A one-dimensional complex A₂BC with contact forces

The real line holds two bosons A of mass 1 and charge −1, one particle B of mass 2 and charge −1 and one particle C of mass 1 and charge 4. H = Σpᵢ²/2mᵢ + Σgᵢⱼδ(xᵢ − xⱼ) over six pairs (ħ = 1), with the charges' products g(AA) = 1, g(AB) = 1, g(AC) = −4 and g(BC) = −4. Is A₂BC stable, and where is the bottom E of its spectrum?

Decimal bounds, including those on the margin of stability, are rounded outwards (lower ones down, upper ones up). Percentages come from the printed bounds.

A pair of reduced mass μ has the cusp exp(−κ|x|), with κ = −μg: κ(AA) = −1 × 1/2 = −1/2, κ(AB) = −1 × 2/3 = −2/3, κ(AC) = 4 × 1/2 = 2 and κ(BC) = 4 × 2/3 = 8/3. So AC is bound at −½ × 2 × 4 = −4 and BC is bound at −½ × 8/3 × 4 = −16/3.

Hall–Post: the internal kinetic energy is the sum of the pairs' relative ones with weights (mᵢ + mⱼ)/5, and each weight divides that pair's energy. Dropping the AA and AB repulsion leaves E ≥ −2 × 4/(2/5) − (16/3)/(3/5) = −260/9 ≥ −28.8889.

Barta: E is at least the least Hψ/ψ of any positive ψ. The product ψ of the six cusps cancels every δ, and decays in each gap at the rate a = Σκ of the pairs spanning it. With vᵢ = −∂ᵢ ln ψ/mᵢ, the six orderings up to reflection have
ordering | a | v | Hψ/ψ = −Σ½mv² | probability
AABC | 5/6, 8/3, 20/3 | −5/6, −11/6, −2, 20/3 | −25/72 − 121/72 − 4 − 200/9 = −113/4 | 7/120
AACB | 5/6, 8/3, 4/3 | −5/6, −11/6, 4/3, 2/3 | −25/72 − 121/72 − 8/9 − 4/9 = −121/36 | 7/24
ABAC | 5/6, 7/2, 20/3 | −5/6, −4/3, −19/6, 20/3 | −25/72 − 16/9 − 361/72 − 200/9 = −1057/36 | 2/45
ABCA | 5/6, 7/2, 5/6 | −5/6, −4/3, 8/3, 5/6 | −25/72 − 16/9 − 32/9 − 25/72 = −217/36 | 16/45
ACAB | 5/6, 7/2, 4/3 | −5/6, −8/3, 13/6, 2/3 | −25/72 − 32/9 − 169/72 − 4/9 = −241/36 | 2/9
BAAC | 4/3, 7/2, 20/3 | −2/3, −13/6, −19/6, 20/3 | −4/9 − 169/72 − 361/72 − 200/9 = −1081/36 | 1/36
The least value, in BAAC, proves E ≥ −1081/36 ≥ −30.0278. The probabilities go as 1/Πa, and averaging gives E ≤ −907/108 ≤ −8.3981.

The v need not be a gradient. Squaring ∂ᵢ + mᵢvᵢ proves E ≥ −max Σ½mv² whenever the separation speeds of two neighbours, before and after their exchange, add up to at least −2g: −2 for AA, −2 for AB, 8 for AC and 8 for BC. The optimum rounds to this, with v reversed and negated in mirror images.
ordering | v | Σ½mv²
AABC | −0.3, −1.3, −1.4, 4.41 | 12.57405
AACB | −2.04, −3.04, 0.24, 2.43 | 12.6353
ABAC | −0.11, −0.72, −2.62, 4.16 | 12.60945
ABCA | −1.59, −1.91, 2.09, 3.31 | 12.57425
ACAB | −3.3, −1.88, 2.84, 1.16 | 12.5906
BAAC | −0.08, −1.47, −2.47, 4.11 | 12.58335
In ABCA, for instance, AB has −0.32 − 1.68 = −2 with BACA, BC has 4 + 4 = 8 with ACBA and CA has 1.22 + 6.78 = 8 with ABAC. Hence E ≥ −12.6353.

For an upper bound, let the rate in a gap depend freely on the two groups that it separates: a = 1.9 for A–ABC, 2.8 for B–A₂C, 5.4 for C–A₂B, 3.7 for A₂–BC and 4.3 for AB–AC.
ordering | probability, rounded to sum to 1 | v | Σ½mv² | contacts Σga
AABC | 0.1179 | −1.9, −1.8, −0.85, 5.4 | 18.73 | 1.9 + 3.7 − 21.6 = −16
AACB | 0.2275 | −1.9, −1.8, 0.9, 1.4 | 5.790 | 1.9 − 14.8 − 11.2 = −24.1
ABAC | 0.1015 | −1.9, −1.2, −1.1, 5.4 | 18.43 | 1.9 + 4.3 − 21.6 = −15.4
ABCA | 0.2885 | −1.9, −1.2, 2.4, 1.9 | 7.930 | 1.9 − 17.2 − 7.6 = −22.9
ACAB | 0.1957 | −1.9, −2.4, 1.5, 1.4 | 7.770 | −7.6 − 17.2 + 2.8 = −22
BAAC | 0.0689 | −1.4, −1.5, −1.1, 5.4 | 18.27 | 2.8 + 4.3 − 21.6 = −14.5
The unrounded entries give E ≤ −10.3799, and sums of 3, 8 and 24 such functions, with identical particles told apart and then symmetrized, give −10.5839, −10.8733 and −10.9621 (0.83 s).

Against E ≤ −10.9621, relative gaps are 164% for Hall–Post, 174% for Barta and 15% for the unrounded v, whose bound is −12.5936 (8 ms). Dropping the AA repulsion lowers that to −13.349. Dropping the AB repulsion lowers that to −14.460. Uncertified, the optimum's multipliers (and the trial state) give probability 0.223 (0.279) to ABCA, 0.155 (0.204) to AACB and 0.152 (0.179) to ACAB, the trial state's three likeliest orderings, while ⟨δ⟩ is 0.57 (0.86) for AA, 0.65 (1.05) for AB, 2.03 (1.82) for AC and 2.71 (2.57) for BC.

The same bound on the fragments gives thresholds of at least −9.2567 for A + ABC, at least −7.6951 for B + A₂C, −16/3 for A₂ + BC, −4 for AB + AC and 0 for C + A₂B. So A₂BC is stable, by at least 1.7054, or about 16% of |E|.